A ladder of bounds on the lowest ¹A₁, ³B₂ and ¹B₂ levels of two electrons on charges 1, 1/2 and 1 (isosceles triangle with apex angle 90°, R = 3 bohr)

Two electrons move in the continuum around fixed point charges: X(1) and X(3) are each a distance R from X(2), at an angle of 90°, where R = 3. In atomic units Ĥ = h₁ + h₂ + 1/r₁₂, with h = −∇²/2 − 1/r_X(1) − (1/2)/r_X(2) − 1/r_X(3). Energies omit the Coulomb energy among the centres, 2·(1/2)/3 + 1/4.243 ≈ 0.569. The point group is C2v, with X(1) at (0, 2.12, −0.42), X(2) at (0, 0, 1.70) and X(3) at (0, −2.12, −0.42). In each of the sectors ¹A₁ (totally symmetric), ³B₂ (transforming like y) and ¹B₂, the levels are E₀ ≤ E₁ ≤ …, with each multiplet counted once. Enclose E₀.

Bounds are rounded outwards (lower ones and ρ down, upper ones up). Percentage gaps come from the printed numbers.

The simplest bound unites the centres. With the hydrogen-like g_A = −∇²/2 − 2.5/r_A, h = (2/5)g_X(1) + (1/5)g_X(2) + (2/5)g_X(3), so dropping the repulsion and filling each g's shells gives at least −6.25 for singlets (1s²) and −3.90625 for triplets (1s 2s). The states of h below −0.15 are counted by the eigenvalues above 1 of its Birman–Schwinger kernel. Expanding that in 1518 Sturmians, with a bound on the rest, shows that eigenvalue number 30 is at most 0.977, so there are only 29: 12×a₁ + 7×b₂ + 7×b₁ + 3×a₂. Gaussian orbitals |i⟩ approximate those, and 3×a₁ + 2×b₂ + a₂ + b₁ more allow for correlation. Bounds on their residuals prove h ≥ Σ eᵢ|i⟩⟨i| − 0.15(1 − P), where P projects on all 36. These are the main ones used below, with their radius about the centre of charge, their mean inverse distance from each kind of centre (which shows where they sit) and their e:

orbital | √⟨r²⟩ | ⟨1/r_X(1)⟩ | ⟨1/r_X(2)⟩ | e
1a₁ | 2.34 | 0.58 | 0.43 | −0.9695
1b₂ | 2.68 | 0.67 | 0.33 | −0.8557
2a₁ | 2.98 | 0.37 | 0.64 | −0.5911
3a₁ | 3.7 | 0.36 | 0.28 | −0.4351
2b₂ | 4.6 | 0.27 | 0.28 | −0.3608
3b₂ | 5.9 | 0.25 | 0.19 | −0.3299

¹A₁ has 15·16/2 (a₁⊗a₁) + 9·10/2 (b₂⊗b₂) + 8·9/2 (b₁⊗b₁) + 4·5/2 (a₂⊗a₂) = 211 configurations. ³B₂ has 15·9 (a₁⊗b₂) + 8·4 (b₁⊗a₂) = 167 configurations. ¹B₂ has 15·9 (a₁⊗b₂) + 8·4 (b₁⊗a₂) = 167 configurations. Without repulsion a configuration has its bare energy, the sum of its e. A state with an electron outside P is only known to lie above −0.9695 − 0.15 = −1.1195, a ceiling on every bound from these orbitals. Bazley's projection restores part of the repulsion: by Cauchy–Schwarz, 1/r₁₂ is at least the operator that is (Q r₁₂ Q)⁻¹ on a set Q of configurations and 0 elsewhere, so that replacement lowers every level.

Alone in Q, a configuration is lifted by 1/⟨r₁₂⟩, which is less than its true ⟨1/r₁₂⟩, while the others stay at their bare energies. The lowest few are:

sector | configuration | bare | ⟨r₁₂⟩ | bare + 1/⟨r₁₂⟩ | ⟨1/r₁₂⟩
¹A₁ | (1a₁)² | −0.9695 − 0.9695 = −1.9390 | 3.002 | −1.61 | 0.451
¹A₁ | (1b₂)² | −0.8557 − 0.8557 = −1.7114 | 3.322 | −1.41 | 0.464
¹A₁ | 1a₁ 2a₁ | −0.9695 − 0.5911 = −1.5606 | 3.262 | −1.25 | 0.414
¹A₁ | 1a₁ 3a₁ | −0.9695 − 0.4351 = −1.4046 | 3.895 | −1.15 | 0.365
³B₂ | 1a₁ 1b₂ | −0.9695 − 0.8557 = −1.8252 | 4.207 | −1.59 | 0.263
³B₂ | 1b₂ 2a₁ | −0.8557 − 0.5911 = −1.4468 | 3.985 | −1.20 | 0.289
³B₂ | 1a₁ 2b₂ | −0.9695 − 0.3608 = −1.3303 | 4.878 | −1.13 | 0.245
³B₂ | 1a₁ 3b₂ | −0.9695 − 0.3299 = −1.2994 | 5.851 | −1.13 | 0.206
¹B₂ | 1a₁ 1b₂ | −0.9695 − 0.8557 = −1.8252 | 2.182 | −1.37 | 0.621
¹B₂ | 1b₂ 2a₁ | −0.8557 − 0.5911 = −1.4468 | 3.631 | −1.17 | 0.366
¹B₂ | 1a₁ 2b₂ | −0.9695 − 0.3608 = −1.3303 | 4.807 | −1.12 | 0.275
¹B₂ | 1a₁ 3b₂ | −0.9695 − 0.3299 = −1.2994 | 5.808 | −1.13 | 0.232

With Q made of all configurations of the lowest orbitals (23 s in all), each sector's first two levels are bounded as follows:

orbitals | size of Q in ¹A₁ | E₀ ≥ | E₁ ≥ | size of Q in ³B₂ | E₀ ≥ | E₁ ≥ | size of Q in ¹B₂ | E₀ ≥ | E₁ ≥
1 | 1 | −1.7114 | −1.6060 | 0 | −1.8252 | −1.4468 | 0 | −1.8252 | −1.4468
2 | 2 | −1.6202 | −1.5606 | 1 | −1.5875 | −1.4468 | 1 | −1.4468 | −1.3670
3 | 4 | −1.6191 | −1.4046 | 2 | −1.5869 | −1.3303 | 2 | −1.3710 | −1.3303
4 | 5 | −1.6185 | −1.4046 | 2 | −1.5869 | −1.3303 | 2 | −1.3710 | −1.3303
6 | 12 | −1.6133 | −1.3391 | 4 | −1.5819 | −1.3303 | 4 | −1.3681 | −1.3303
9 | 18 | −1.6133 | −1.3354 | 13 | −1.5805 | −1.1925 | 13 | −1.3633 | −1.1823
13 | 34 | −1.6128 | −1.3347 | 21 | −1.5804 | −1.1911 | 21 | −1.3631 | −1.1823
29 | 140 | −1.6115 | −1.3323 | 105 | −1.5791 | −1.1896 | 105 | −1.3605 | −1.1764
32 | 175 | −1.6083 | −1.3285 | 133 | −1.5771 | −1.1877 | 133 | −1.3567 | −1.1754
36 | 211 | −1.6074 | −1.3233 | 167 | −1.5755 | −1.1861 | 167 | −1.3491 | −1.1743

For a normalized ψ of K symmetrized correlated Gaussians, λ = ⟨Ĥ⟩ is an upper bound and r = (Ĥ − λ)ψ is the residual. If λ < ρ ≤ E₁, then (Ĥ − E₀)(Ĥ − ρ) ≥ 0, which gives Temple's E₀ ≥ λ − ‖r‖²/(ρ − λ). Even with half its kinetic energy, h is certified to stay above −1.54. So with T the electrons' kinetic energy and any s > 0, Ĥ + c ≥ (T + s)/2 for c = 3.08 + s/2. Dividing the product by Ĥ + c discounts the residual's short wavelengths, and gives the weighted bound E₀ ≥ λ − μ(ρ + c)/(ρ − λ) for a certified μ ≥ 2⟨r|(T + s)⁻¹|r⟩. Both norms are rounded up far enough to cover the rounding of λ.

¹A₁ has ρ = −1.324, s = 0.5 and c = 3.33:

K | λ | ‖r‖² | μ | Temple's bound | weighted bound | seconds
4 | −1.588 | 0.358 | 0.0309 | −2.95 | −1.823 | 0.2
8 | −1.5994 | 0.239 | 0.00801 | −2.468 | −1.6578 | 0.5
16 | −1.6021 | 0.120 | 0.00197 | −2.034 | −1.6164 | 1.1
32 | −1.60280 | 0.0564 | 0.000293 | −1.806 | −1.60491 | 2.6
64 | −1.602904 | 0.0228 | 3.46×10⁻⁵ | −1.6847 | −1.603153 | 7.3
128 | −1.6029157 | 0.00759 | 3.25×10⁻⁶ | −1.6302 | −1.6029391 | 21
256 | −1.60291675 | 0.00445 | 4.83×10⁻⁷ | −1.6189 | −1.60292023 | 80

In the last row ρ − λ = 0.27891675, so the weighted bound subtracts 4.83×10⁻⁷·2.006/0.27891675 ≤ 0.00000348.

³B₂ has ρ = −1.187, s = 1 and c = 3.58:

K | λ | ‖r‖² | μ | Temple's bound | weighted bound | seconds
4 | −1.5641 | 0.351 | 0.0149 | −2.495 | −1.6587 | 0.2
8 | −1.5705 | 0.173 | 0.00421 | −2.022 | −1.5968 | 0.5
16 | −1.57236 | 0.107 | 0.000898 | −1.851 | −1.57794 | 1.3
32 | −1.572715 | 0.0487 | 0.000120 | −1.699 | −1.573460 | 2.7
64 | −1.5727624 | 0.0219 | 1.33×10⁻⁵ | −1.6296 | −1.5728450 | 7.7
128 | −1.57276743 | 0.00676 | 1.27×10⁻⁶ | −1.5903 | −1.57277531 | 23
256 | −1.57276782 | 0.00415 | 2.25×10⁻⁷ | −1.5836 | −1.57276922 | 86

In the last row ρ − λ = 0.38576782, so the weighted bound subtracts 2.25×10⁻⁷·2.393/0.38576782 ≤ 0.00000140.

¹B₂ has ρ = −1.175, s = 1 and c = 3.58:

K | λ | ‖r‖² | μ | Temple's bound | weighted bound | seconds
4 | −1.310 | 0.325 | 0.0370 | −3.72 | −1.970 | 0.3
8 | −1.324 | 0.206 | 0.0127 | −2.71 | −1.529 | 0.6
16 | −1.3306 | 0.130 | 0.00329 | −2.167 | −1.3815 | 1.3
32 | −1.33217 | 0.0601 | 0.000640 | −1.715 | −1.34197 | 2.8
64 | −1.33243 | 0.0311 | 8.05×10⁻⁵ | −1.530 | −1.33366 | 7.6
128 | −1.332469 | 0.0107 | 9.31×10⁻⁶ | −1.4005 | −1.332612 | 22
256 | −1.3324727 | 0.00403 | 1.39×10⁻⁶ | −1.3581 | −1.3324940 | 74

In the last row ρ − λ = 0.1574727, so the weighted bound subtracts 1.39×10⁻⁶·2.405/0.1574727 ≤ 0.0000213.

Here are the lower bounds together. In brackets is each one's gap to the best upper bound, relative to the ionization energy (the ion's ground energy, from a separate trial function, less this level's upper bound: −0.969 + 1.602 = 0.633 for ¹A₁, −0.969 + 1.572 = 0.603 for ³B₂, −0.969 + 1.332 = 0.363 for ¹B₂).

method | ¹A₁ | ³B₂ | ¹B₂
united centres | −6.25 (734%) | −3.907 (387%) | −6.25 (1355%)
bare | −1.9390 (53%) | −1.8252 (42%) | −1.8252 (136%)
Bazley, one configuration | −1.7114 (17%) | −1.5875 (2.4%) | −1.4468 (31%)
Bazley, 36 orbitals | −1.6074 (0.71%) | −1.5755 (0.45%) | −1.3491 (4.6%)
Temple | −1.6189 (2.5%) | −1.5836 (1.8%) | −1.3581 (7.1%)
weighted | −1.60292023 (0.00055%) | −1.57276922 (0.00023%) | −1.3324940 (0.0059%)
E₀ ∈ | [−1.60292023, −1.60291675] | [−1.57276922, −1.57276782] | [−1.3324940, −1.3324727]

³B₂ − ¹A₁ is in [0.03014753, 0.03015241], and the first row whose bound on ³B₂ proves that order is "Bazley, one configuration". ¹B₂ − ¹A₁ is in [0.27042275, 0.27044753], and the first row whose bound on ¹B₂ proves that order is "Bazley, one configuration". Adding at most 0.570 for the centres puts ¹A₁ below −1.032, at least 0.032 below separated centres with one 1s electron on a charge 1 and one 1s electron on another charge 1 (−1/2 − 1/2 = −1), which is not the only way to break up. Adding at most 0.570 for the centres puts ³B₂ below −1.002, at least 0.002 below separated centres with one 1s electron on a charge 1 and one 1s electron on another charge 1. The lowest triplet is ³B₂, as the same methods give ³A₁ ≥ −1.2895, ³B₁ ≥ −1.2111 and ³A₂ ≥ −1.1262. The last trial functions have these means, which are not bounds (Σ runs over the electrons, and equivalent centres are averaged):

state | kinetic energy | r₁₂ | 1/r₁₂ | Σ1/r_X(1) | Σ1/r_X(2)
¹A₁ | 0.895 | 4.21 | 0.272 | 1.192 | 0.771
³B₂ | 1.035 | 4.52 | 0.241 | 1.244 | 0.721
¹B₂ | 0.751 | 3.32 | 0.382 | 1.021 | 0.849